Saturation field of competing exchange on the J₁–J₂ honeycomb lattice, J = (−1, 0.5)

Spins 1/2 sit on the infinite J₁–J₂ honeycomb lattice. Its 2D cell has two sites (A1, A2), and A2(−1,0) is A2 shifted by (−1,0) cells. Each cell's nine bonds form two symmetry classes:
class 1, J₁ = −1: A1–A2, A1–A2(−1,0), A1–A2(0,−1) (first neighbours, making a connected net)
class 2, J₂ = 0.5: A1–A1(1,0), A1–A1(0,1), A1–A1(1,−1), A2–A2(1,0), A2–A2(0,1), A2–A2(1,−1) (second neighbours, making separate nets)
H = Σ J Sᵢ·Sⱼ − h Σ Sᶻᵢ counts each bond once, with ħ = 1. Bound h*, the least h at which the fully polarized state is a ground state.

Bounds are rounded outwards (lower ones down, upper ones up), and a tiny safety margin can shift even round values. Gaps and percentages come from the printed bounds.

Let p₁, p₂ average the singlet projector Π = 1/4 − S·S by class, and n average ν = 1/2 − Sᶻ. A cell's energy exceeds the polarized state's by 3p₁ − 3p₂ + 2hn. Since 0 ≤ Πᵢⱼ ≤ νᵢ + νⱼ, and the antiferromagnetic couplings sum to 3 at A1, h* ≤ 3.

Give a magnon, or one flipped spin, the amplitudes u = 1, 1 on A1, A2, changing sign with each step along the second axis. A bond's Π is then (Δu)²/2, and by class Σ(Δu)² is 4 and 4 × 2² = 16. So h* ≥ (−4 + 0.5 × 16)/(2 × 2) = 1.

Each of these optimized states lies below the polarized one for h under its entry, by interval arithmetic.
state | h* ≥
two magnons over 3000 nearby relative positions, with Bloch phases (0°, 0°) per cell | 1.109
three magnons over 9000 nearby relative positions, with Bloch phases (180°, 180°) per cell | 1.067
four magnons over 12000 nearby relative positions, with Bloch phases (0°, 0°) per cell | 1.025
four unentangled spins, repeated by (1,0) (1,−2), with n = 0.02 | 0.982
one 16-site cluster, repeated by (2,0) (2,−4), with n = 0.11 | 1.015
one 16-site cluster joined by four 4-site gates, repeated by (2,0) (2,−4), with n = 0.12 | 1.020

Spread the coefficients of 3p₁ − 3p₂ + 2hn over a cluster to make an operator W, perhaps with added terms whose weights cancel over equivalent places. If W ≥ 0, then summing its symmetry copies shows that no state lies below the polarized one, so h* ≤ h. Here are six of 50 clusters tried with tuned weights, each the best trade-off of bound and simplicity in its size range, except II, picked as a weaker contrast:
I, A1 with three of its nine neighbours: A1, A2, A2(−1,0), A2(0,−1)
II, a class-2 triangle with three of its 15 neighbours: A1, A1(1,0), A1(1,−1), A2, A2(0,−1), A2(1,−1)
III, a triangle with four of its 14 neighbours: A1, A2, A1(1,0), A1(0,1), A1(1,−1), A2(0,1), A2(−1,1)
IV, a class-2 triangle with six of its 15 neighbours: A1, A1(1,0), A1(1,−1), A2, A2(0,−1), A2(1,−1), A1(0,1), A1(0,−1), A1(2,−1)
V, a class-2 triangle with nine of its 15 neighbours: A1, A1(1,0), A1(1,−1), A2, A2(0,−1), A2(1,−1), A1(0,1), A1(0,−1), A1(2,−1), A2(1,0), A2(−1,0), A2(1,−2)
VI, a class-1 bond with its twelve neighbours: A1, A2, A1(1,0), A1(0,1), A2(−1,0), A2(0,−1), A1(1,−1), A1(−1,1), A2(1,−1), A2(−1,1), A1(−1,0), A1(0,−1), A2(1,0), A2(0,1)
The table has the best h at which a search by Newton's method certified each, to 0.001, with the number of free weights in brackets.
cluster | sites | equal weights | tuned weights | added pair terms | added three-site terms | gap relative to 1.109 | seconds
I | 4 | 2.001 | 1.334 (1) | none free | none free | 20% | 0.5
II | 6 | 1.501 | none free | none free | none free | 35% | 0.5
III | 7 | 2.118 | 1.302 (10) | 1.293 (24) | 1.285 (60) | 16% | 3
IV | 9 | 1.659 | 1.262 (5) | 1.253 (11) | 1.248 (29) | 13% | 4
V | 12 | 1.391 | 1.235 (3) | 1.224 (9) | not run | 10% | 6
VI | 14 | 1.773 | 1.217 (13) | 1.205 (51) | not run | 8.7% | 60

At h = 1.22, number the sites of VI from 1 to 14 and share out these weights evenly:
Π, class 1, total 3: 0.47 over 1–2; 1.46 over 1–5, 1–6, 2–3, 2–4; 0.55 over 3–9, 4–10, 5–8, 6–7; 0.49 over 3–13, 4–14, 5–11, 6–12; 0.03 over 7–9, 8–10
Π, class 2, total −3: −0.95 over 1–3, 1–4, 2–5, 2–6; −0.61 over 1–7, 1–8, 2–9, 2–10; −0.51 over 1–11, 1–12, 2–13, 2–14; −0.38 over 3–4, 5–6; −0.13 over 3–7, 4–8, 5–10, 6–9; −0.4 over 7–12, 8–11, 9–13, 10–14; −0.02 over 11–12, 13–14
ν, total 2.44: 0.84 over 1, 2; 0.62 over 3, 4, 5, 6; 0.54 over 7, 8, 9, 10; 0.44 over 11, 12, 13, 14
With 1 to 6 flipped spins, W's lowest levels are 0.0022, 0.00070, 0.0076, 0.019, 0.052, 0.087, and no other sector of flipped spins goes below the least of them. Interval Cholesky factorization proves W ≥ 0.00070 outside the polarized state, where it vanishes, so h* ≤ 1.22. The table's 1.217 comes from a separate certificate at that h, with the weights tuned to seven decimals.

The best upper bound is the table's entry for VI with added pair terms, whose certificate isn't printed. So 1.109 ≤ h* ≤ 1.205. Cluster VI closes 95% of the distance from 3 to 1.109. The softest single magnon found would put the threshold at 1.000, which the state of two magnons proves too low by at least 0.109.